Cutting planes from counting electrons and coupling spins: 7 electrons in 6 orbitals of the radical N#C[SiH2] with its N–C bond stretched to 1.60 Å

The radical CH₂NSi (SMILES N#C[SiH2]), with its N–C bond stretched from 1.16 to 1.60 Å. Bond lengths in Å: C–Si 1.82. We keep 7 electrons in 6 localized ROHF/def2-SVP orbitals of the doublet, and freeze the other 22. Filled in the mean field: 1 = s(N), 2 = σ(N–C), 3 = π(N–C). Half filled: 4 = p(N) − p(Si). Empty: 5 = π*(N–C–Si), 6 = σ*(N–C).

H = Σ h_pq E_pq + ½ Σ (pq|rs)(E_pq E_rs − δ_qr E_ps), where E_pq = a_p†a_q + b_p†b_q, and a and b annihilate up and down electrons. Our bounds are for this finite model, defined by these rounded integrals, with h_pq = h_qp, (pq|rs) = (qp|rs) = (rs|pq) and all others zero. Repulsion integrals under 10 were replaced by their mean field. All energies are in millihartree.
h11 = −3516, h22 = −3487, h33 = −2738, h44 = −1992, h55 = −2174, h66 = −2857, h12 = −278, h13 = −3, h16 = −100, h24 = −1, h26 = −379, h34 = −577, h35 = −91, h45 = −617, h56 = −16
(11|11) = 738, (11|22) = 457, (11|33) = 433, (11|44) = 305, (11|55) = 314, (11|66) = 515, (22|22) = 672, (22|33) = 456, (22|44) = 303, (22|55) = 418, (22|66) = 640, (33|33) = 407, (33|44) = 301, (33|55) = 370, (33|66) = 464, (44|44) = 307, (44|55) = 301, (44|66) = 313, (55|55) = 415, (55|66) = 429, (66|66) = 659
(12|12) = 25, (13|13) = 54, (14|14) = 38, (15|15) = 27, (16|16) = 53, (23|23) = 39, (24|24) = 10, (25|25) = 21, (26|26) = 176, (34|34) = 102, (35|35) = 96, (36|36) = 23, (45|45) = 81, (46|46) = 10, (56|56) = 29
(11|12) = −12, (11|16) = −57, (11|26) = 155, (11|34) = 183, (11|35) = 100, (11|45) = 146, (22|12) = 42, (22|16) = 65, (22|26) = 19, (22|34) = 94, (22|35) = −33, (22|45) = 114, (33|12) = 20, (33|16) = 25, (33|26) = 30, (33|34) = 77, (33|45) = 94, (44|16) = 13, (44|26) = 22, (44|35) = 18, (55|16) = 31, (55|26) = −53, (55|35) = −70, (55|45) = 53, (66|12) = 30, (66|16) = 48, (66|26) = 41, (66|34) = 105, (66|35) = −20, (66|45) = 128
(12|16) = 32, (12|26) = 24, (12|34) = 12, (13|14) = 45, (13|15) = 37, (13|23) = 20, (13|24) = 12, (13|36) = 12, (13|46) = 10, (14|15) = 31, (14|23) = 18, (15|23) = 16, (15|56) = 10, (16|35) = −18, (23|24) = 13, (23|25) = −11, (23|46) = 15, (23|56) = 29, (24|36) = 10, (25|36) = 19, (25|56) = −16, (26|34) = 82, (26|35) = 97, (26|45) = 31, (34|35) = 59, (34|45) = 70, (46|56) = 12

How far can a lower bound on the energy E of the lowest doublet be raised by linear inequalities that can be derived by hand, with no new matrix conditions? The variational 2-RDM (two-electron reduced density matrix) lower bound, or bootstrap, is a semidefinite program. Its unknowns are the one- and two-body moments (expectation values), and it minimizes ⟨H⟩ under conditions that the true state meets. The moments that it finds, the minimizer, need not be those of any state. They can be taken real, and averaged over spin rotations. For an open shell, averaging over rotations makes the program smaller but the bound weaker. We start with the sum rules ⟨N⟩ = 7, ⟨E_pq N⟩ = 7⟨E_pq⟩ and ⟨S²⟩ = ¾, and with ⟨O†O⟩ ≥ 0 for every O that removes two electrons (the P condition), adds two (Q) or moves one (G). At each step we try several further conditions, and keep the cheapest that gains at least two thirds as much as the best.

For orbital 1, say, α1 = a1†a1, β1 = b1†b1, α1′ = 1 − α1, n1 = E11, m1 = 2 − n1, S1 is its spin, and z1, s1 and d1 project on zero, single and double occupation. A configuration lists the number of electrons in each orbital. The upper bound comes from a trial state, here the lowest doublet eigenvector, at −12938.696. Its main configurations, with their weights rounded down, are 222100 85.2%, 221110 5.6%, 220120 2.8%, 211111 1.4%, 202102 0.91%, 220210 0.89%. Numbers are computed in floating point unless they are called proved. Proved bounds are rounded outwards. Unproved energies and gains can be off by 1 in their last digit, as we round them so that they add up. Working uses the printed numbers, an expectation value given without working uses the unrounded moments, and a 0 may be a small number rounded.

Step 1. P, Q and G give −12952.700, which leaves a gap of 14.004. We show a few of the moments, rounded, in units of 10⁻³. We mostly pick ones that differ a lot from the trial state's, or that a test below depends on.
moment | meaning | trial state | minimizer
d5 | π*(N–C–Si) doubly occupied | 32 | 50
d6 | σ*(N–C) doubly occupied | 13 | 20
z2 | σ(N–C) empty | 12 | 17
S2·S3 | spin correlation of σ(N–C) and π(N–C) | −9 | −15
S2·S4 | spin correlation of σ(N–C) and orbital 4 | −2 | 12
E62² | a pair from σ(N–C) to σ*(N–C) | −207 | −232
E62E53 | electrons from σ(N–C) to σ*(N–C) and from π(N–C) to π*(N–C–Si) | −196 | −242
Against the trial state, the minimizer changes the terms of H that move no electrons by +15.94. Among the others, it saves most on moving two electrons from σ(N–C) and π(N–C) to π*(N–C–Si) and σ*(N–C) (−10.16), then a pair from σ(N–C) to σ*(N–C) (−4.45).

To find the numbered tests, we scan thousands of simple inequalities at the minimizer, and pick a few that it breaks, favouring short ones with a large estimated gain. For contrast, we sometimes add one that it meets.

(1) The spin of orbital 4 can couple to σ(N–C) only while that holds one electron, and S2·S4 is −¾ in a singlet and ¼ in a triplet. So S2·S4 ≤ ¼ s2.
⟨¼ s2 − S2·S4⟩ = ¼(23) − 12 = −6.25, which is impossible. The trial state gives 8. Mixing in 6.25/14.25 ≈ 44% of the trial state would repair it, so alone it can close at most that much of the gap.

(2) Let T = S1 + S4 + S5, the spin of s(N), orbital 4 and π*(N–C–Si), and X = s4 − s1 − s5. If just 4 is singly occupied, X = 1 and a spin is left over, so T² ≥ ¾. Otherwise X ≤ 0. So T² ≥ ¾X.
⟨T² − ¾X⟩ = ⟨(3/2) s1 + (3/2) s5 + 2 S1·S4 + 2 S1·S5 + 2 S4·S5⟩ = (3/2)(4) + (3/2)(59) + 2(1) + 2(1) + 2(−44) = 10.5, so it holds. The trial state gives 57.

(3) X = β2′ + β4 + α6 − α2′ − β6 takes integer values, so X(X − 1) ≥ 0.
⟨½X(X − 1)⟩ = ⟨α2′ + β6 − α2′β2′ − α2′β4 + β2′β4 − α2′α6 + β2′α6 + α2′β6 − β2′β6 + β4α6 − β4β6 − α6β6⟩ = 29 + 31 − 17 − 19 + 12 − 28 + 18 + 18 − 28 + 13 − 19 − 20 = −10, which is impossible. The trial state gives 8.4. So alone it can close at most 10/18.4 ≈ 54% of the gap.

(4) The spin of σ(N–C) can't pair fully with π(N–C) and σ*(N–C) at once. They have spin j ≤ 1, and its product with a spin ½ is at least −(j + 1)/2. So S2·(S3 + S6) ≥ −s2.
⟨s2 + S2·S3 + S2·S6⟩ = 23 + (−15) + (−14) = −6, which is impossible. The trial state gives 2.4. So alone it can close at most 6/8.4 ≈ 71% of the gap.

A triangle inequality says that the probabilities of an occupation pattern on three spin orbitals and of its opposite have a nonnegative sum.
A condition's cost is its number of Lagrange multipliers: one for an equation or inequality, and r(r + 1)/2 for each spin block with r rows, which makes 2034 for P, Q and G. Its gain is the rise in the bound when we add it and solve again.
condition | cost | gain
(1) alone | 1 | 0.283
(3) alone | 1 | 0.629
(4) alone | 1 | 0.136
(1), (3) and (4) | 3 | 0.696
(1) for every choice of orbitals | 30 | 0.847
(2) for every choice of orbitals | 60 | 0.000
(3) for every choice of orbitals | 60 | 0.629
(4) for every choice of orbitals | 60 | 0.427
all triangle inequalities | 440 | 0.667
We keep (3) alone, and the gap falls to 13.375.

Step 2.
moment | meaning | trial state | minimizer
d6 | σ*(N–C) doubly occupied | 13 | 19
n5n6 | electrons in π*(N–C–Si) times electrons in σ*(N–C) | 26 | 59
S2·S4 | spin correlation of σ(N–C) and orbital 4 | −2 | 9
S3·S6 | spin correlation of π(N–C) and σ*(N–C) | 5 | 12
E62E53 | electrons from σ(N–C) to σ*(N–C) and from π(N–C) to π*(N–C–Si) | −196 | −236

(5) The spin of π(N–C) can couple to σ*(N–C) only while that holds one electron. So S3·S6 ≤ ¼ s6.
⟨¼ s6 − S3·S6⟩ = ¼(22) − 12 = −6.5, which is impossible. The trial state gives 1.3. So alone it can close at most 6.5/7.8 ≈ 83% of the gap.

(6) W = S5·S6 − 3 S3·S6 vanishes unless σ*(N–C) has an unpaired electron. If only orbital 5 has one too, W ≥ −¾, and if only 3 has, W ≥ −¾. If both have, W is −½ in the quartet and ½ ± ½√13 in the doublets. So, rounding down, W ≥ −(11/8) s6.
⟨(11/8) s6 + S5·S6 − 3 S3·S6⟩ = (11/8)(22) + (−14) − 3(12) = −19.75, which is impossible. The trial state gives 11.4. So alone it can close at most 19.75/31.15 ≈ 63% of the gap.

(7) The spin of σ*(N–C) can't pair fully with σ(N–C) and π*(N–C–Si) at once. They have spin j ≤ 1. So S6·(S2 + S5) ≥ −s6.
⟨s6 + S2·S6 + S5·S6⟩ = 22 + (−13) + (−14) = −5, which is impossible. The trial state gives 4.4. So alone it can close at most 5/9.4 ≈ 53% of the gap.

condition | cost | gain
(5) alone | 1 | 0.384
(6) alone | 1 | 0.292
(7) alone | 1 | 0.104
(5) for every choice of orbitals | 30 | 0.514
(1) for every choice of orbitals | 30 | 0.514
(7) for every choice of orbitals | 60 | 0.176
(6) for every choice of orbitals | 120 | 0.444
all triangle inequalities | 440 | 0.041
The last addition has cut the gain of all triangle inequalities from 0.667 to 0.041. We keep (5) alone, and the gap falls to 12.991.

Step 3. The unit is now 10⁻⁴.
moment | meaning | trial state | minimizer
d5 | π*(N–C–Si) doubly occupied | 316 | 480
m2n6 | holes in σ(N–C) times electrons in σ*(N–C) | 693 | 896
S2·S4 | spin correlation of σ(N–C) and orbital 4 | −22 | 97
S2·S5 | spin correlation of σ(N–C) and π*(N–C–Si) | 38 | 91
E52E63 | electrons from σ(N–C) to π*(N–C–Si) and from π(N–C) to σ*(N–C) | −27 | −467

(8) The spin of π*(N–C–Si) can couple to σ(N–C) only while that holds one electron. So S2·S5 ≤ ¼ s2.
⟨¼ s2 − S2·S5⟩ = ¼(245) − 91 = −29.75, which is impossible. The trial state gives 20. So alone it can close at most 29.75/49.75 ≈ 60% of the gap.

(9) X = β4 + α6 − α1′ − α2′ takes integer values, so X(X − 1) ≥ 0.
⟨½X(X − 1)⟩ = ⟨α1′ + α2′ + α1′α2′ − α1′β4 − α1′α6 − α2′β4 − α2′α6 + β4α6⟩ = 53 + 283 + 15 − 42 − 44 − 193 − 268 + 173 = −23, which is impossible. The trial state gives 26.3. So alone it can close at most 23/49.3 ≈ 47% of the gap.

(10) W = S2·S3 − 3 S2·S5 vanishes unless σ(N–C) has an unpaired electron. If only orbital 3 has one too, W ≥ −¾, and if only 5 has, W ≥ −¾. If both have, W is −½ in the quartet and ½ ± ½√13 in the doublets. So, rounding down, W ≥ −(11/8) s2.
⟨(11/8) s2 + S2·S3 − 3 S2·S5⟩ = (11/8)(245) + (−153) − 3(91) ≈ −89, which is impossible. The trial state gives 120. So alone it can close at most 89/209 ≈ 43% of the gap.

condition | cost | gain
(8) alone | 1 | 0.112
(9) alone | 1 | 0.287
(10) alone | 1 | 0.083
(8), (9) and (10) | 3 | 0.448
(8) for every choice of orbitals | 30 | 0.130
(1) for every choice of orbitals | 30 | 0.130
(10) for every choice of orbitals | 120 | 0.092
(6) for every choice of orbitals | 120 | 0.092
all triangle inequalities | 440 | 0.124
We keep (8), (9) and (10), and the gap falls to 12.543.

Step 4.
moment | meaning | trial state | minimizer
m2n6 | holes in σ(N–C) times electrons in σ*(N–C) | 693 | 873
m3n6 | holes in π(N–C) times electrons in σ*(N–C) | 325 | 570
S2·S4 | spin correlation of σ(N–C) and orbital 4 | −22 | 54
S4·S5 | spin correlation of orbital 4 and π*(N–C–Si) | −431 | −315
E62E53 | electrons from σ(N–C) to σ*(N–C) and from π(N–C) to π*(N–C–Si) | −1961 | −2330
Against the trial state, the minimizer changes the terms of H that move no electrons by +12.20. Among the others, it saves most on moving two electrons from σ(N–C) and π(N–C) to π*(N–C–Si) and σ*(N–C) (−8.44), then a pair from π(N–C) to π*(N–C–Si) (−3.42), then a pair from σ(N–C) to σ*(N–C) (−3.01).

(11) X = α1′ + α2′ + α3′ − α6 takes integer values, so X(X − 1) ≥ 0.
⟨½X(X − 1)⟩ = ⟨α6 + α1′α2′ + α1′α3′ − α1′α6 + α2′α3′ − α2′α6 − α3′α6⟩ = 292 + 16 + 16 − 41 + 82 − 265 − 124 = −24, which is impossible. The trial state gives 2.

condition | cost | gain
(11) alone | 1 | 0.144
(1) for every choice of orbitals | 30 | 0.000
all triangle inequalities | 440 | 0.095
We keep (11) alone, and the gap falls to 12.399.

In one more step we solve with 4 conditions, but the one that we would keep narrows the gap by under 1%. We stop without it.

Erdahl's T1 condition is ⟨O†O + OO†⟩ ≥ 0 for any sum O of products of three annihilators. The three-body terms cancel. T2 is like T1, but for products of a creator followed by two annihilators. T2′ extends T2 by letting each of its two squares add its own single annihilators, on any of the same orbitals, to O.
These four additions cost 6, and close 11% of the gap. Leaving out each addition in turn would lose 0.000, 0.541, 0.517 and 0.144. So (3) could now be dropped. For comparison, P, Q and G would leave 4.246 with all of T1 at a cost of 2695, or 1.021 with all of T2′ at a cost of 30201. On top of all of T2′, our inequalities would add next to nothing.

For the member of the multiplet with Sz = S, which S₊ annihilates, instead of the average over rotations, P, Q and G alone would cost 5772 and leave an energy gap of 6.429.

For the conditions that we kept, the Lagrange multipliers write H as a constant plus terms with nonnegative expectation values (a sum-of-squares certificate, too long to print). Rounding them and the trial state, checking in exact arithmetic and rounding the result outwards proves −12951.096 ≤ E ≤ −12938.695.
Evaluating the certificate in the trial state shows where the remaining gap is, rounded so as to add up: 1.248 in P, 2.573 in Q, 7.569 in G, 0.200 in (5), 0.788 in (8), (9) and (10) and 0.021 in (11). The other condition has under 0.001.